Cutting planes from counting electrons and coupling spins: 8 electrons in 7 orbitals of triplet sulfurous acid

Triplet sulfurous acid (H₂O₃S, SMILES OS(=O)O, with its heavy atoms numbered from the left). Bond lengths in Å: O1–S 1.80; S–O3 1.45; S–O4 1.78. We keep 8 electrons in 7 localized ROHF/cc-pVDZ orbitals of the triplet, and freeze the other 34. Filled in the mean field: 1 = σ(S–O3), 2 = σ(O1–S), 3 = π(S–O3). Half filled: 4 = σ*(O1–S–O4), 5 = π*(S–O3). Empty: 6 = σ*′(O1–S–O4), 7 = σ*(S–O3).

H = Σ h_pq E_pq + ½ Σ (pq|rs)(E_pq E_rs − δ_qr E_ps), where E_pq = a_p†a_q + b_p†b_q, and a and b annihilate up and down electrons. Our bounds are for this finite model, defined by these rounded integrals, with h_pq = h_qp, (pq|rs) = (qp|rs) = (rs|pq) and all others zero. Repulsion integrals under 12 were replaced by their mean field. All energies are in millihartree.
h11 = −4455, h22 = −3294, h33 = −3482, h44 = −2550, h55 = −2973, h66 = −2686, h77 = −3027, h12 = −77, h14 = −121, h16 = 52, h17 = 174, h24 = 54, h26 = 311, h27 = −107, h35 = 103, h46 = −146, h47 = 150, h67 = 47
(11|11) = 813, (11|22) = 320, (11|33) = 596, (11|44) = 302, (11|55) = 440, (11|66) = 407, (11|77) = 624, (22|22) = 610, (22|33) = 280, (22|44) = 386, (22|55) = 350, (22|66) = 440, (22|77) = 332, (33|33) = 578, (33|44) = 269, (33|55) = 419, (33|66) = 348, (33|77) = 506, (44|44) = 428, (44|55) = 345, (44|66) = 388, (44|77) = 318, (55|55) = 433, (55|66) = 379, (55|77) = 423, (66|66) = 440, (66|77) = 392, (77|77) = 544
(13|13) = 66, (14|14) = 14, (15|15) = 14, (16|16) = 18, (17|17) = 142, (24|24) = 92, (25|25) = 16, (26|26) = 88, (27|27) = 14, (35|35) = 116, (37|37) = 29, (45|45) = 41, (46|46) = 83, (47|47) = 24, (56|56) = 15, (57|57) = 23, (67|67) = 25
(11|14) = 61, (11|17) = −104, (11|24) = −24, (11|26) = −70, (11|27) = 39, (11|35) = −81, (11|47) = −60, (22|16) = −32, (22|17) = 44, (22|24) = 92, (22|26) = 20, (22|35) = 54, (22|46) = 102, (22|47) = 16, (22|67) = −24, (33|14) = 41, (33|17) = −96, (33|24) = −20, (33|26) = −51, (33|27) = 28, (33|35) = −113, (33|47) = −48, (44|14) = −18, (44|17) = 34, (44|24) = −27, (44|27) = −12, (44|35) = 51, (44|46) = −28, (44|47) = 23, (55|24) = −33, (55|26) = −54, (55|35) = 14, (66|17) = 30, (66|26) = −17, (66|35) = 31, (66|46) = 12, (77|14) = 40, (77|17) = −71, (77|24) = −28, (77|26) = −62, (77|27) = 21, (77|35) = −49, (77|47) = −33
(12|17) = 15, (12|26) = −12, (13|45) = −18, (13|57) = 31, (14|17) = −31, (14|35) = −25, (15|37) = 19, (16|24) = −15, (16|46) = −19, (16|67) = 15, (17|26) = −15, (17|35) = 97, (17|47) = 29, (24|26) = 56, (24|46) = 68, (24|67) = −12, (25|45) = −19, (26|35) = −12, (26|46) = 19, (27|47) = −12, (34|45) = 17, (35|47) = 26, (46|67) = −14

How far can a lower bound on the energy E of the lowest triplet be raised by linear inequalities that can be derived by hand, with no new matrix conditions? The variational 2-RDM (two-electron reduced density matrix) lower bound, or bootstrap, is a semidefinite program. Its unknowns are the one- and two-body moments (expectation values), and it minimizes ⟨H⟩ under conditions that the true state meets. The moments that it finds, the minimizer, need not be those of any state. They can be taken real, and averaged over spin rotations and the changes of orbitals' signs that leave H unchanged. For an open shell, averaging over rotations makes the program smaller but the bound weaker. We start with the sum rules ⟨N⟩ = 8, ⟨E_pq N⟩ = 8⟨E_pq⟩ and ⟨S²⟩ = 2, and with ⟨O†O⟩ ≥ 0 for every O that removes two electrons (the P condition), adds two (Q) or moves one (G). At each step we try several further conditions, and keep the cheapest that gains at least nine tenths as much as the best.

For orbital 1, say, α1 = a1†a1, β1 = b1†b1, α1′ = 1 − α1, n1 = E11, m1 = 2 − n1, q1 = n1 − 1, S1 is its spin, and z1, s1 and d1 project on zero, single and double occupation. A configuration lists the number of electrons in each orbital. The upper bound comes from a trial state, here the lowest triplet eigenvector, at −16986.587. Its main configurations, with their weights rounded down, are 2221100 96.9%, 2121110 0.97%, 1211201 0.59%, 2021120 0.34%, 0221102 0.32%, 2022110 0.16%. Numbers are computed in floating point unless they are called proved. Proved bounds are rounded outwards. Unproved energies and gains can be off by 1 in their last digit, as we round them so that they add up. Working uses the printed numbers, an expectation value given without working uses the unrounded moments, and a 0 may be a small number rounded.

Step 1. P, Q and G give −16996.274, which leaves a gap of 9.687. We show a few of the moments, rounded, in units of 10⁻⁴. We mostly pick ones that differ a lot from the trial state's, or that a test below depends on.
moment | meaning | trial state | minimizer
d6 | σ*′(O1–S–O4) doubly occupied | 40 | 117
m1n6 | holes in σ(S–O3) times electrons in σ*′(O1–S–O4) | 12 | 249
m2n6 | holes in σ(O1–S) times electrons in σ*′(O1–S–O4) | 282 | 424
n6n7 | electrons in σ*′(O1–S–O4) times electrons in σ*(S–O3) | 5 | 299
q4n6 | excess electrons in σ*(O1–S–O4) times electrons in σ*′(O1–S–O4) | 7 | −33
S5·S6 | spin correlation of π*(S–O3) and σ*′(O1–S–O4) | 17 | 52
E62 | an electron from σ(O1–S) to σ*′(O1–S–O4) | −110 | −105
Against the trial state, the minimizer changes the terms of H that move no electrons by +12.90. Among the others, it saves most on moving an electron from σ(O1–S) to σ*′(O1–S–O4) (−2.88), then a pair from σ(O1–S) to σ*′(O1–S–O4) (−2.53), then two electrons from σ(S–O3) and π(S–O3) to π*(S–O3) and σ*(S–O3) (−2.53).

To find the numbered tests, we scan thousands of simple inequalities at the minimizer, and pick a few that it breaks, favouring short ones with a large estimated gain. For contrast, we sometimes add one that it meets.

(1) X = α4 + α6 − α2′ takes integer values, so X(X − 1) ≥ 0.
⟨½X(X − 1)⟩ = ⟨α2′ − α2′α4 − α2′α6 + α4α6⟩ = 128 − 98 − 103 + 31 = −42, which is impossible. The trial state gives 1.8.

(2) Let F be the part of H on σ*(O1–S–O4) and π*(S–O3), with the mean field of electrons outside (2 in orbital 1, 2 in orbital 2, 2 in orbital 3), which makes h44 = −742, h55 = −701 and h45 = 0.
Diagonalizing it for each number of electrons and spin that can occur there, and rounding down to eighths, shows that F is at least: (0, 0) 0, (1, ½) −742, (2, 0) −1072.375, (2, 1) −1139, (3, ½) −1108, (4, 0) −727.
With X = n4 + n5 − 2 and T = S4 + S5, it follows that F ≥ L = −1083 − 183 X + 179 X² − 28 T². This is a subsystem constraint.
As plain numbers, the minimizer has ⟨F⟩ = −1135.93, ⟨X⟩ = 0.0115, ⟨X²⟩ = 0.0233 and ⟨T²⟩ = 1.9748, so ⟨F − L⟩ = −1135.93 + 1083 + 183(0.0115) − 179(0.0233) + 28(1.9748) ≈ 0.3, so it holds. The trial state gives 0.6.

(3) W = S4·S6 − 2 S5·S6 vanishes unless σ*′(O1–S–O4) has an unpaired electron. If only orbital 4 has one too, W ≥ −¾, and if only 5 has, W ≥ −½. If both have, W is −¼ in the quartet and ¼ ± ½√7 in the doublets. So, rounding down, W ≥ −(9/8) s6.
⟨(9/8) s6 + S4·S6 − 2 S5·S6⟩ = (9/8)(37) + (−83) − 2(52) ≈ −145, which is impossible. The trial state gives 45. Mixing in 145/190 ≈ 76% of the trial state would repair it, so alone it can close at most that much of the gap.

(4) While π*(S–O3) holds one electron, the other orbitals have spin ½ or 3/2, to make 1 in all. Then S5·S = ½(S² + S5² − (S − S5)²) is 1 or −½. So S5·S ≤ s5.
⟨S5·S⟩ = ⟨¾ s5 + S1·S5 + S2·S5 + S3·S5 + S4·S5 + S5·S6 + S5·S7⟩ = ¾(9879) + 31 + 54 + (−8) + 2465 + 52 + 7 ≈ 10010
⟨s5 − S5·S⟩ = 9879 − 10010 = −131, which is impossible. The trial state gives 0.

A condition's cost is its number of Lagrange multipliers: one for an equation or inequality, and r(r + 1)/2 for each spin block with r rows, which makes 3724 for P, Q and G. Its gain is the rise in the bound when we add it and solve again.
condition | cost | gain
(1) alone | 1 | 0.847
(3) alone | 1 | 0.410
(4) alone | 1 | 0.809
(4) for every choice of orbitals | 7 | 0.858
(1) for every choice of orbitals | 35 | 0.871
(3) for every choice of orbitals | 210 | 0.769
We keep (1) alone, and the gap falls to 8.840.

Step 2.
moment | meaning | trial state | minimizer
m3q5 | holes in π(S–O3) times excess electrons in π*(S–O3) | 92 | 149
n6n7 | electrons in σ*′(O1–S–O4) times electrons in σ*(S–O3) | 5 | 304
S2·S5 | spin correlation of σ(O1–S) and π*(S–O3) | 21 | 52
S5·S6 | spin correlation of π*(S–O3) and σ*′(O1–S–O4) | 17 | 63
E62² | a pair from σ(O1–S) to σ*′(O1–S–O4) | −1170 | −1472

(5) The spin of π*(S–O3) can couple to σ(O1–S) only while that holds one electron, and S2·S5 is −¾ in a singlet and ¼ in a triplet. So S2·S5 ≤ ¼ s2.
⟨¼ s2 − S2·S5⟩ = ¼(79) − 52 ≈ −32, which is impossible. The trial state gives 7.5. So alone it can close at most 32/39.5 ≈ 81% of the gap.

(6) X = m3 − q5, or 3 less the electrons in π(S–O3) and π*(S–O3), takes integer values, so X² ≥ X.
⟨X⟩ = ⟨m3 − q5⟩ = 176 − (−5) = 181
⟨X²⟩ = ⟨1 + m3 + 2 z3 − s5 − 2 m3q5⟩ = 10000 + 176 + 2(42) − 9866 − 2(149) = 96
⟨½X(X − 1)⟩ = ½(96) − ½(181) = −42.5, which is impossible. The trial state gives 5.6.

(7) Let T = S3 + S5, the spin of π(S–O3) and π*(S–O3), and R = S − T. They must couple to spin 1, so T·S = ½(S² + T² − R²) is 0 if T² = 0, and otherwise has these ranges: T² = ¾, −½ to 1; T² = 2, −1 to 2. So 4 T² − 3 T·S ≥ 0.
⟨T²⟩ = ⟨¾ s3 + ¾ s5 + 2 S3·S5⟩ = ¾(91) + ¾(9866) + 2(−15) ≈ 7438
⟨T·R⟩ = ⟨S1·S3 + S2·S3 + S3·S4 + S3·S6 + S3·S7 + S1·S5 + S2·S5 + S4·S5 + S5·S6 + S5·S7⟩ = −29 + (−1) + (−8) + 16 + 26 + 25 + 52 + 2466 + 63 + 8 = 2618
With T·S = T² + T·R, ⟨4 T² − 3 T·S⟩ = ⟨T² − 3 T·R⟩ = 7438 − 3(2618) = −416, which is impossible. The trial state gives 11.9.

condition | cost | gain
(5) alone | 1 | 0.117
(6) alone | 1 | 0.092
(7) alone | 1 | 0.436
(4) alone | 1 | 0.481
(4) for every choice of orbitals | 7 | 0.491
(6) for every choice of orbitals | 21 | 0.092
(7) for every choice of orbitals | 21 | 0.536
(5) for every choice of orbitals | 42 | 0.419
We keep (4) for every choice of orbitals, and the gap falls to 8.349.

Step 3.
moment | meaning | trial state | minimizer
d7 | σ*(S–O3) doubly occupied | 43 | 82
q4 | excess electrons in σ*(O1–S–O4) | 11 | 62
q5 | excess electrons in π*(S–O3) | 92 | 21
n6n7 | electrons in σ*′(O1–S–O4) times electrons in σ*(S–O3) | 5 | 277
E51E73 | electrons from σ(S–O3) to π*(S–O3) and from π(S–O3) to σ*(S–O3) | 333 | 67

(8) X = α4 + β4 + α7 − 1 takes integer values, so X(X − 1) ≥ 0.
⟨½X(X − 1)⟩ = ⟨1 − α4 − β4 − α7 + α4β4 + α4α7 + β4α7⟩ = 10000 − 5031 − 5031 − 112 + 69 + 47 + 42 = −16, which is impossible. The trial state gives 13.1. So alone it can close at most 16/29.1 ≈ 55% of the gap.

(9) W = S1·S7 − 3 S3·S7 vanishes unless σ*(S–O3) has an unpaired electron. If only orbital 1 has one too, W ≥ −¾, and if only 3 has, W ≥ −¾. If both have, W is −½ in the quartet and ½ ± ½√13 in the doublets. So, rounding down, W ≥ −(11/8) s7.
⟨(11/8) s7 + S1·S7 − 3 S3·S7⟩ = (11/8)(60) + (−42) − 3(26) = −37.5, which is impossible. The trial state gives 24.8. So alone it can close at most 37.5/62.3 ≈ 60% of the gap.

(10) X = m3 − 2 q5 takes integer values, so X² ≥ X.
⟨X⟩ = ⟨m3 − 2 q5⟩ = 174 − 2(21) = 132
⟨X²⟩ = ⟨4 + m3 + 2 z3 − 4 s5 − 4 m3q5⟩ = 40000 + 174 + 2(31) − 4(9936) − 4(112) = 44
⟨½X(X − 1)⟩ = ½(44) − ½(132) = −44, which is impossible. The trial state gives 98. So alone it can close at most 44/142 ≈ 31% of the gap.

(11) Let T = S1 + S4 + S6, the spin of σ(S–O3), σ*(O1–S–O4) and σ*′(O1–S–O4), and X = s4 − s1 − s6. If just 4 is singly occupied, X = 1 and a spin is left over, so T² ≥ ¾. Otherwise X ≤ 0. So T² ≥ ¾X.
⟨T² − ¾X⟩ = ⟨(3/2) s1 + (3/2) s6 + 2 S1·S4 + 2 S1·S6 + 2 S4·S6⟩ = (3/2)(72) + (3/2)(97) + 2(−19) + 2(−17) + 2(−44) = 93.5, so it holds. The trial state gives 171.

condition | cost | gain
(8) alone | 1 | 0.033
(9) alone | 1 | 0.117
(10) alone | 1 | 0.029
(7) alone | 1 | 0.112
(8), (9) and (10) | 3 | 0.169
(7) for every choice of orbitals | 21 | 0.137
(8) for every choice of orbitals | 42 | 0.042
(10) for every choice of orbitals | 42 | 0.029
(11) for every choice of orbitals | 105 | 0.000
(9) for every choice of orbitals | 210 | 0.127
We keep (8), (9) and (10), and the gap falls to 8.180.

One more scan finds no promising inequality that differs much from the earlier tests, so we stop.

Erdahl's T1 condition is ⟨O†O + OO†⟩ ≥ 0 for any sum O of products of three annihilators. The three-body terms cancel. T2 is like T1, but for products of a creator followed by two annihilators. T2′ extends T2 by letting each of its two squares add its own single annihilators, on any of the same orbitals, to O.
These three additions cost 11, and close 16% of the gap. Leaving out each addition in turn would lose 0.517, 0.501 and 0.169. For comparison, P, Q and G would leave 4.096 with all of T1 at a cost of 6958, or 0.311 with all of T2′ at a cost of 74781. On top of all of T2′, our inequalities would still gain 0.012, so it doesn't imply them all.

For the member of the multiplet with Sz = S, which S₊ annihilates, instead of the average over rotations, P, Q and G alone would cost 10675 and leave an energy gap of 2.169.

For the conditions that we kept, the Lagrange multipliers write H as a constant plus terms with nonnegative expectation values (a sum-of-squares certificate, too long to print). Rounding them and the trial state, checking in exact arithmetic and rounding the result outwards proves −16994.768 ≤ E ≤ −16986.587.
Evaluating the certificate in the trial state shows where the remaining gap is, rounded so as to add up: 0.650 in P, 1.724 in Q, 5.421 in G, 0.062 in (1), 0.047 in (4) for every choice of orbitals and 0.276 in (8), (9) and (10).